Cluster expansion of a lattice gas on the square lattice: how to share the energy among clusters

The infinite square lattice consists of the integer points (x, y), with metric R² = x² + y². Each site has an occupation n = 0 or 1, and H = Σ V nᵢnⱼ + Σ W nᵢnⱼnₖ − Σ μ nᵢ, counting each pair once, with couplings labelled by symmetry class. W acts on every image of the right triangle (0,0), (1,0), (0,1) (4 per site).

class | R² | example | pairs per site
1 | 1 | (0,0) to (1,0) | 2

Bound the ground-state energy per site, E₀, for (V₁, W, μ) = (4, 1, 19), (4, 1, 21) and (8, −1, 24).

With spatial averages θ = ⟨n⟩, P = ⟨nᵢnⱼ⟩ and T = ⟨nᵢnⱼnₖ⟩, the energy per site is E = 2V₁P₁ + 4WT − μθ. If a cluster's energy ε averages to E over its symmetry images, then E₀ ≥ min ε. Equal shares divide each coefficient by the number of such terms in the cluster. Optimized shares, from a linear program, move weight between terms that are congruent under the lattice's symmetries. Consistent marginals also allow differences of congruent products that are not in H, which average to zero too. Every bound is checked exactly on all states. The clusters need not be nested, and a site's letter also stands for its value.

sites | cluster | terms in θ, P₁, T | states up to symmetry
4 | a (0,0), b (1,0), c (0,1), d (1,1) | 4, 4, 4 | 6
6 | a (0,0), b (1,0), c (2,0), d (0,1), e (1,1), f (2,1) | 6, 7, 8 | 24
9 | a (0,0), b (1,0), c (2,0), d (0,1), e (1,1), f (2,1), g (0,2), k (1,2), l (2,2) | 9, 12, 16 | 102
10 | a (−1,0), b (0,0), c (1,0), d (2,0), e (3,0), f (−1,1), g (0,1), k (1,1), l (2,1), m (3,1) | 10, 13, 16 | 288
12 | a (0,−1), b (1,−1), c (−1,0), d (0,0), e (1,0), f (2,0), g (−1,1), k (0,1), l (1,1), m (2,1), o (0,2), p (1,2) | 12, 16, 24 | 570

The 4-site cluster can be checked by hand. The table below lists its states up to symmetry, with their sums of the terms in θ, P₁, T, and their energies.
For (4, 1, 19), equal shares for (θ, P₁, T) are (−19/4, 2, 1), which gives ε₁ ≥ −19/2.
For (4, 1, 21), equal shares are (−21/4, 2, 1), which gives ε₂ ≥ −43/4.
For (8, −1, 24), equal shares are (−6, 4, −1), which gives ε₃ ≥ −12.

abcd | sums of its terms | 4ε₁ | 4ε₂ | ε₃
0000 | 0, 0, 0 | 0 | 0 | 0
0001 | 1, 0, 0 | −19 | −21 | −6
0011 | 2, 1, 0 | −30 | −34 | −8
0110 | 2, 0, 0 | −38 | −42 | −12
0111 | 3, 2, 1 | −37 | −43 | −11
1111 | 4, 4, 4 | −28 | −36 | −12

For (4, 1, 19), take particles only where x + y ≡ 0 mod 2 (2-site √2×√2 cell). Its moments (θ, P₁, T) are (1/2, 0, 0), so E₀ ≤ −19/2. The table gives a lowest state of each cluster under equal shares, and its lower bounds. Gaps, in brackets, are relative to the ordering energy (a uniformly random configuration’s energy minus this one’s), −7 + 19/2 = 5/2. Consistent marginals gain nothing over optimized shares on these clusters. An entry “same” repeats the bound to its left.

sites | lowest state | equal | optimized
4 | 0110 | −19/2 | same
6 | 101101 | −218/21 (35%) | −19/2
9 | 101010101 | −95/9 (42%) | −19/2
10 | 1010111011 | −672/65 (34%) | −19/2
12 | 111011110111 | −65/6 (53%) | −19/2

So E₀ = −19/2. On 6 sites equal shares pick 101101, which, averaged over the cluster's symmetries, gives ⟨ad⟩ = 1 but ⟨ab⟩ = 0, although these are congruent.

For (4, 1, 21), take vacancies only at (0,0), with periods (2,0), (0,2) (4-site 2×2 cell). Its moments are (3/4, 1/2, 1/4), so E₀ ≤ −43/4. Gaps, in brackets, are relative to the ordering energy, −8 + 43/4 = 11/4. Consistent marginals gain nothing over optimized shares on these clusters.

sites | lowest state | equal | optimized
4 | 0111 | −43/4 | same
6 | 101111 | −167/14 (43%) | −43/4
9 | 111101111 | −37/3 (58%) | −43/4
10 | 1010111011 | −763/65 (36%) | −43/4
12 | 111011110111 | −25/2 (64%) | −43/4

So E₀ = −43/4. On 6 sites equal shares pick 101111, which gives ⟨abe⟩ = 0 but ⟨abd⟩ = 1/2.

For (8, −1, 24), take the full lattice. Its moments are (1, 1, 1), so E₀ ≤ −12. Gaps, in brackets, are relative to the ordering energy, −17/2 + 12 = 7/2. Consistent marginals gain nothing over optimized shares on these clusters.

sites | lowest state | equal | optimized
4 | 0110 | −12 | same
6 | 010101 | −12 | same
9 | 101010101 | −40/3 (38%) | −12
10 | 1010111011 | −1609/130 (11%) | −12
12 | 111011110111 | −13 (29%) | −12

So E₀ = −12. On 9 sites equal shares pick 101010101, which gives ⟨b⟩ = 0 but ⟨a⟩ = 1.

The linear programs for the two largest clusters took 0.1 s on 10 sites and 0.3 s on 12 sites.